Stability against breakup of charges (−1, +5, −1, −1, −2) of masses (5, 1, 1, 1, 1)

Five point charges move in continuous three-dimensional space, with H = Σ pᵢ²/2mᵢ + Σᵢ<ⱼ qᵢqⱼ/rᵢⱼ and ħ = 1. Particles 1 to 5 have charges −1, +5, −1, −1, −2 and masses 5, 1, 1, 1, 1. E is the bottom of the spectrum, at zero total momentum, with identical particles symmetric in space. Labels such as 12 name groups of particles. Is there a bound state, and by how much?

All bounds are rounded outwards (lower ones down, upper ones up). Percentages come from the printed numbers and, except the first trial function's, are rounded down.

By the HVZ theorem the continuum starts at the lowest breakup into two fragments. A trial energy proves binding only against lower bounds on those. A fragment with no attraction counts as 0, and a pair with attraction −g/r and ν = 1/mᵢ + 1/mⱼ has −g²/(2ν). Triples are bounded below by a verified local energy (Barta) or by their pairs, and quadruples by a splitting into triples. Upper bounds come from Gaussians or from their own breakups. Rounded outwards:
12: g = 5, ν = 1.2, energy [−10.417, −10.416]
23, 24: g = 5, ν = 2, energy −6.25
25: g = 10, ν = 2, energy −25
123, 124: [−15.962, −15.939], at least 53% below its pair 12
125: [−31.774, −31.720], at least 26% below its pair 25
234: [−11.507, −11.437], at least 82% below its pair 23
235, 245: [−28.191, −28.127], at least 12% below its pair 25
1234: [−20.229, −19.910]
1235, 1245: [−34.040, −33.591]
2345: [−30.381, −30.118]

The breakups, up to symmetry, are:
fragments | their charges | energy
1235 + 4 | +1, −1 | [−34.040, −33.591]
125 + 34 | +2, −2 | [−31.774, −31.720]
2345 + 1 | +1, −1 | [−30.381, −30.118]
235 + 14 | +2, −2 | [−28.191, −28.127]
134 + 25 | −3, +3 | −25
1234 + 5 | +2, −2 | [−20.229, −19.910]
123 + 45 | +3, −3 | [−15.962, −15.939]
234 + 15 | +3, −3 | [−11.507, −11.437]
345 + 12 | −4, +4 | [−10.417, −10.416]
135 + 24 | −4, +4 | −6.25
1345 + 2 | −5, +5 | 0
The lowest is 1235 + 4. If the lowest breakup has oppositely charged fragments, their 1/r tail binds them. Here every breakup is of that type. So the system is bound whatever a trial function gives.

A first trial function is exp(−Σ aᵢⱼrᵢⱼ²), with a₁₂ = 2.8, a₂₃ = a₂₄ = 0.25, a₂₅ = 6.6 and the rest zero. Its kinetic energy is (3/2)Σaν ≈ (3/2)(2.8 × 1.2 + 2 × 0.25 × 2 + 6.6 × 2) ≈ 26.3. Each ⟨1/r⟩ is √(8/(πΩ)), where Ω is the pair's resistance in a network of conductances aᵢⱼ: Ω₁₂ = 0.3571, Ω₁₃ = Ω₁₄ = 4.357, Ω₁₅ = 0.5087, Ω₂₃ = Ω₂₄ = 4.000, Ω₂₅ = 0.1515, Ω₃₄ = 8.000, Ω₃₅ = Ω₄₅ = 4.152. The potential energy is −5 × 2.670 + 2 × 0.7645 + 2 × 2.237 − 10 × 0.7979 − 10 × 4.100 + 0.5642 + 4 × 0.7831 ≈ −52.6. The total, about −26.3, is 23% short of −34.040.

Sums of such Gaussians, symmetrized and with every aᵢⱼ locally optimized as a random search adds terms, under a growing cap on their widths, give in ball arithmetic the upper bounds U. Margins are relative, and rounded down.
Gaussians | U | margin below −34.040 | below −33.591 (no proof) | seconds
1 | −28.6 | −16.0% | −14.9% | 0.03
4 | −33.1 | −2.77% | −1.47% | 0.1
12 | −34.1 | 0.176% | 1.51% | 0.6
35 | −34.404 | 1.06% | 2.42% | 1.9
100 | −34.445 | 1.18% | 2.54% | 6.0
300 | −34.451 | 1.20% | 2.56% | 29

U first passes −34.040 with 12 Gaussians. The system is bound, by at least 0.411. A separate splitting of H into triples gives E ≥ −35.52, so the binding energy is at most 1.93.

In the last trial state (⟨1/r⟩ is rounded so as to raise the energy, and ⟨r⟩ is uncertified):
pairs | qᵢqⱼ | ⟨1/r⟩ | ⟨r⟩ | ⟨r⟩ of the pair alone
12 | −5 | 4.1012 | 0.365 | 0.360
13, 14 | +1 | 1.4160 | 1.04 | –
15 | +2 | 3.0493 | 0.437 | –
23, 24 | −5 | 1.5488 | 1.03 | 0.600
25 | −10 | 4.8304 | 0.313 | 0.300
34 | +1 | 0.90610 | 1.49 | –
35, 45 | +2 | 1.3903 | 1.06 | –